O(3) quantum rotors on the stacked honeycomb lattice

Each site of the infinite stacked honeycomb lattice (honeycomb layers directly above one another) has a unit vector n with 3 components, whose squared angular momentum L² has levels l(l + 1). A site has 3 in-plane bonds and 2 interlayer bonds.
H = ½ Σ L_i² − 4 Σ_in-plane n_i·n_j − 2 Σ_interlayer n_i·n_j.
Bound the ground-state energy per site, e.

Bounds are rounded outwards (lower ones down, upper ones up). Gaps come from the printed bounds.

Write the coupling as −8n·γn, where the matrix γ has 1/4 on in-plane bonds and 1/8 on interlayer bonds. Then −1 ≤ γ ≤ 1, and dropping L² gives e ≥ −8. Next give each bond the share |γ_ij| of its ends' kinetic energy. Its ground state is rotation invariant, and there it is |γ_ij| times the pendulum L² − 16 cos θ, with cos θ = n_i·n_j, which is tridiagonal on the zonal harmonics C_l, since cos θ C_l = ((l + 1)C_(l+1) + l C_(l−1))/(2l + 1). Its off-diagonal entries are negative, so putting any positive numbers in place of the C_l bounds it by the least ratio of a row's value to its C_l. Successive ratios C_l/C_(l−1) = 0.679, 0.469, 0.333, 0.247, 0.227, 1, 1, … give at least −10.87. The shares add up to ½ per site, so e ≥ −5.435.

Completing a square gives L_i² ≥ div F_i − F_i² for any tangent field F_i. For a matrix B = b(γ), let F_i be the part of (Bn)_i tangent to the sphere, and s = n_i·(Bn)_i. Then L_i² ≥ 2(B_ii − s) + s² − (Bn)_i², and s² − 2s ≥ −1. What is left of H is a quadratic form in unit vectors, which its extreme eigenvalue bounds, so
e ≥ tr b − 1/2 − ½ max(b² + 16γ),
with the trace taken per site and the maximum over −1 ≤ γ ≤ 1. Closed walks, with steps u = 1/4 and v = 1/8, give tr γ² = 3u² + 2v² = 7/32, tr γ⁴ = 15u⁴ + 36u²v² + 6v⁴ = 195/2048 and tr γ⁶ = 93u⁶ + 450u⁴v² + 270u²v⁴ + 20v⁶ ≈ 0.0544, while tr γ = tr γ³ = tr γ⁵ = 0.
b = 3.11 − 2.57γ has tr b = 3.11 and b² + 16γ = 9.6721 + 0.0146γ + 6.6049γ² ≤ 16.292, so e ≥ −5.536.
b = 3.96 − 2.4γ − 1.34γ² has tr b ≈ 3.66688 and b² + 16γ = 15.6816 − 3.008γ − 4.8528γ² + 6.432γ³ + 1.7956γ⁴ ≤ 16.049, so e ≥ −4.858.
b = 4 − 2γ − 1.11γ² − 0.76γ³ has tr b ≈ 3.75719 and b² + 16γ = 16 − 4.88γ² − 1.64γ³ + 4.2721γ⁴ + 1.6872γ⁵ + 0.5776γ⁶ ≤ 16.017, so e ≥ −4.752.
The spherical model's b = √(16 − 16γ) has tr b ≥ 3.8662 by Gauss quadrature, so e ≥ −4.634, which is the spin-wave energy less 1/2.

From above, independent rotors with |ψ|² = exp(κ cos θ) have ⟨cos θ⟩ = m(κ) = coth κ − 1/κ and energy ¼κm − 8m². At κ = 7.5, m = 0.86667 and e ≤ −4.383. If |ψ|² is the distribution of the directions of correlated Gaussian vectors, the bound is only −3.449.

The table collects the lower bounds, by the degree of b. Gaps to −4.383 are relative to the best trial state's zero-point energy, −4.383 + 8 = 3.617.
method | e ≥ | gap | seconds
single bonds | −5.435 | 29% | –
degree 1 | −5.536 | 32% | 0.006
degree 2 | −4.858 | 13% | 0.007
degree 3 | −4.752 | 10% | 0.009
degree 5 | −4.661 | 7.7% | 0.02
degree 8 | −4.641 | 7.1% | 0.07
square root | −4.634 | 6.9% | 0.1
So −4.634 ≤ e ≤ −4.383. Second-order perturbation theory gives −(3/2 × 16 + 4)/6 ≈ −4.667, below the proved floor. Spin waves give −8 + 3.866 ≈ −4.13, above a trial state.

With N components, the coupling scaled as N(N − 1), and the better lower bound's gap relative to the size of the upper bound:
N | factor | e ≥ (bonds) | e ≥ (square root) | e ≤ | state | gap
2 | 1/3 | −1.884 | −1.676 | −1.572 | product | 6.6%
5 | 10/3 | −17.60 | −14.55 | −13.84 | product | 5.1%
9 | 12 | −62.23 | −50.43 | −48.14 | product | 4.8%
16 | 40 | −205.60 | −164.74 | −157.60 | product | 4.5%
32 | 496/3 | −844.65 | −672.24 | −656.08 | Gaussian | 2.5%